Order of two Bloch levels at Γ in a base-centred monoclinic lattice with space group C2/c

A particle in the infinite continuum has H = −∇² + V, with

V = −0.8 C₁ + 0.8 C₂ − C₃
C₁ = cos x cos y
C₂ = sin(x − z) sin y
C₃ = sin(x + z) sin y

The coordinates are the phases bᵢ·r of the conventional cell's reciprocal basis, so ∇² = ∂x² + 0.5∂x∂z + 0.75∂y² + 2∂z², with energies in units of ħ²b₁²/2m. Reciprocal vectors G = (h, j, l) have integer entries with h + j even, and |G|² = h² + 0.5hl + 0.75j² + 2l².

At Bloch vector k = (0, 0, 0), sector A is even under (x, y, z) → (x, −y, z + π), and odd under (−x, −y, −z). Sector B is odd under (x, −y, z + π) and (−x, −y, −z). Bound their lowest levels, E_A and E_B, and Δ = E_B − E_A.

Bounds and percentage ranges are rounded outwards (lower limits down, upper ones up). Percentages and bounds on Δ come from the printed numbers.

Term by term V ≥ −(0.8×1 + 0.8×1 + 1×1) = −2.6, and subdividing the cell proves V ≥ v = −1.97.

Sector A has symmetrized waves of kinetic energy 1.75, 3.25, 4, …, of which eleven are needed.

function | kinetic energy t | mean square
f₁ = sin x cos y | 1.75 | 1/4
f₂ = cos(x − z) sin y | 3.25 | 1/4
f₃ = sin 2x | 4 | 1/2
f₄ = cos(x + z) sin y | 4.25 | 1/4
f₅ = sin 2y cos z | 5 | 1/4
f₆ = sin 2x cos 2y | 7 | 1/4
f₇ = cos(2x − z) sin 2y | 8 | 1/4
f₈ = sin 3x cos y | 9.75 | 1/4
f₉ = cos(2x + z) sin 2y | 10 | 1/4
f₁₀ = cos(3x − z) sin y | 10.25 | 1/4
f₁₁ = cos(3x + z) sin y | 13.25 | 1/4

C₁f₁ = (1/4) f₃ + (1/4) f₆
C₂f₁ = (1/4) f₅ − (1/4) f₇
C₃f₁ = (1/4) f₅ − (1/4) f₉
Vf₁ = −0.2 f₃ − 0.05 f₅ − 0.2 f₆ − 0.2 f₇ + 0.25 f₉
C₁f₃ = (1/2) f₁ + (1/2) f₈
C₂f₃ = (1/2) f₄ − (1/2) f₁₀
C₃f₃ = (1/2) f₂ − (1/2) f₁₁
Vf₃ = −0.4 f₁ − 0.5 f₂ + 0.4 f₄ − 0.4 f₈ − 0.4 f₁₀ + 0.5 f₁₁

So f₁ has energy θ = 1.75, and squared couplings (after normalization) w₃ = 0.2²×2 = 0.08, w₅ = 0.05² = 0.0025, w₆ = 0.2² = 0.04, w₇ = 0.2² = 0.04 and w₉ = 0.25² = 0.0625. Orthogonal to f₁ and f₃, H ≥ t + v ≥ 3.25 − 1.97 = 1.28. So E = 1.229 is a lower bound if the Schur complement of H − E on f₁ and f₃ is nonnegative. Each other function lowers that by at most the product of its couplings over t + v − E, which leaves 1/4 × [[a, b], [b, c]], with
a = 0.521 − 0.0025/1.801 − 0.04/3.801 − 0.04/4.801 − 0.0625/6.801 ≥ 0.4915
c = 5.542 − 0.25/0.051 − 0.16/1.051 − 0.16/6.551 − 0.16/7.051 − 0.25/10.051 ≥ 0.4158
b = −0.4
As a > 0 and ac ≥ b², E_A ≥ 1.229. From above, f₁ + u f₃ has energy (1.75 − 0.8 u + 8 u²)/(1 + 2 u²), and u = 0.088 gives E_A ≤ 1.715.

Sector B starts at t = 1.75, 2, 3, …, of which 13 are needed.

function | t | mean square
g₁ = cos x sin y | 1.75 | 1/4
g₂ = sin z | 2 | 1/2
g₃ = sin 2y | 3 | 1/2
g₄ = sin(x − z) cos y | 3.25 | 1/4
g₅ = sin(x + z) cos y | 4.25 | 1/4
g₆ = sin(2x − z) | 5 | 1/2
g₇ = cos 2y sin z | 5 | 1/4
g₈ = cos 2x sin 2y | 7 | 1/4
g₉ = sin(2x + z) | 7 | 1/2
g₁₀ = sin(2x − z) cos 2y | 8 | 1/4
g₁₁ = cos(x − 2z) sin y | 8.75 | 1/4
g₁₂ = sin(2x + z) cos 2y | 10 | 1/4
g₁₃ = cos(x + 2z) sin y | 10.75 | 1/4

C₁g₁ = (1/4) g₃ + (1/4) g₈
C₂g₁ = −(1/4) g₂ + (1/4) g₆ + (1/4) g₇ − (1/4) g₁₀
C₃g₁ = (1/4) g₂ − (1/4) g₇ + (1/4) g₉ − (1/4) g₁₂
Vg₁ = −0.45 g₂ − 0.2 g₃ + 0.2 g₆ + 0.45 g₇ − 0.2 g₈ − 0.25 g₉ − 0.2 g₁₀ + 0.25 g₁₂
C₁g₂ = −(1/2) g₄ + (1/2) g₅
C₂g₂ = −(1/2) g₁ + (1/2) g₁₁
C₃g₂ = (1/2) g₁ − (1/2) g₁₃
Vg₂ = −0.9 g₁ + 0.4 g₄ − 0.4 g₅ + 0.4 g₁₁ + 0.5 g₁₃

Here θ = 1.75, and w₂ = 0.45²×2 = 0.405, w₃ = 0.2²×2 = 0.08, w₆ = 0.2²×2 = 0.08, w₇ = 0.45² = 0.2025, w₈ = 0.2² = 0.04, w₉ = 0.25²×2 = 0.125, w₁₀ = 0.2² = 0.04 and w₁₂ = 0.25² = 0.0625. Keeping g₁ and g₂, with E = 0.79 below 3 − 1.97:
a = 0.96 − 0.08/0.24 − 0.2825/2.24 − 0.165/4.24 − 0.04/5.24 − 0.0625/7.24 ≥ 0.445
c = 2.42 − 0.16/0.49 − 0.16/1.49 − 0.16/5.99 − 0.25/7.99 ≥ 1.928
b = −0.9
As a > 0 and ac ≥ b², E_B ≥ 0.79. From above, g₁ + u g₂ has energy (1.75 − 1.8 u + 4 u²)/(1 + 2 u²), and u = 0.58 gives E_B ≤ 1.23.

So far −0.925 ≤ Δ ≤ 0.001, which leaves the order open. Now let P project on a sector's n functions of least kinetic energy, listed above or not. Ritz's upper bound ignores the rest. Schur's lower bound keeps the couplings to them, but lowers V to −1.97 among them. Aronszajn's lowers W = V + 1.97 ≥ 0 to WP(PWP)⁻¹PW, and also bounds the second level, which Temple's inequality needs.

sector | n | Ritz (upper) | Schur | Aronszajn | Temple | (upper − best lower)/splitting | time
A | 1 | 1.75 | 1.27 | 1.27 | no bound | 79% | 4 ms
A | 3 | 1.714 | 1.678 | 1.679 | 1.449 | 5.7% | 4 ms
A | 7 | 1.706 | 1.685 | 1.686 | 1.622 | 3.3% | 5 ms
A | 16 | 1.69087 | 1.69060 | 1.69060 | 1.68880 | 0.044% | 5 ms
A | 36 | 1.6906496 | 1.6906400 | 1.6906401 | 1.6905153 | 0.0016% | 8 ms
B | 1 | 1.75 | −0.21 | 0.00 | no bound | 286% | 4 ms
B | 3 | 1.20 | 0.90 | 0.95 | −1.71 | 41% | 5 ms
B | 7 | 1.122 | 1.065 | 1.069 | 0.891 | 8.7% | 5 ms
B | 17 | 1.0870 | 1.0781 | 1.0784 | 1.0324 | 1.4% | 5 ms
B | 38 | 1.079869 | 1.079805 | 1.079806 | 1.078965 | 0.010% | 9 ms
B | 85 | 1.07981081 | 1.07981075 | 1.07981075 | 1.07980948 | 9.8×10⁻⁶% | 15 ms

Hence −0.61083885 ≤ Δ ≤ −0.61082929, and B is lower. Among all the levels at this k (uncertified), E_A is band 5 and E_B is band 2.

First-order perturbation theory gives Δ = 0, missing the splitting. Second order gives 1.75 − 0.08/2.25 − 0.0025/3.25 − 0.04/5.25 − 0.04/6.25 − 0.0625/8.25 ≈ 1.69208 for A, which is provably too high, by 0.23% to 0.24% of |Δ|. For B it gives 1.75 − 0.405/0.25 − 0.08/1.25 − 0.2825/3.25 − 0.165/5.25 − 0.04/6.25 − 0.0625/8.25 ≈ −0.06633, which is provably too low, by about 188% of |Δ|.

Against E_A ≈ 1.69064, at n = 7 the Ritz value, 1.70562, is 0.01498 too high and the Schur bound, 1.68551, is 0.00513 too low. The omitted part of the state has mean kinetic energy 9.0 and mean potential −0.2 (uncertified), where the bound assumes −1.97. Giving every omitted function the least of their kinetic energies, 8, makes the Schur bound 1.68054, which multiplies its error by 2.0. Using the floor −2.6 instead makes the Schur bound 1.68272, which multiplies its error by 1.5.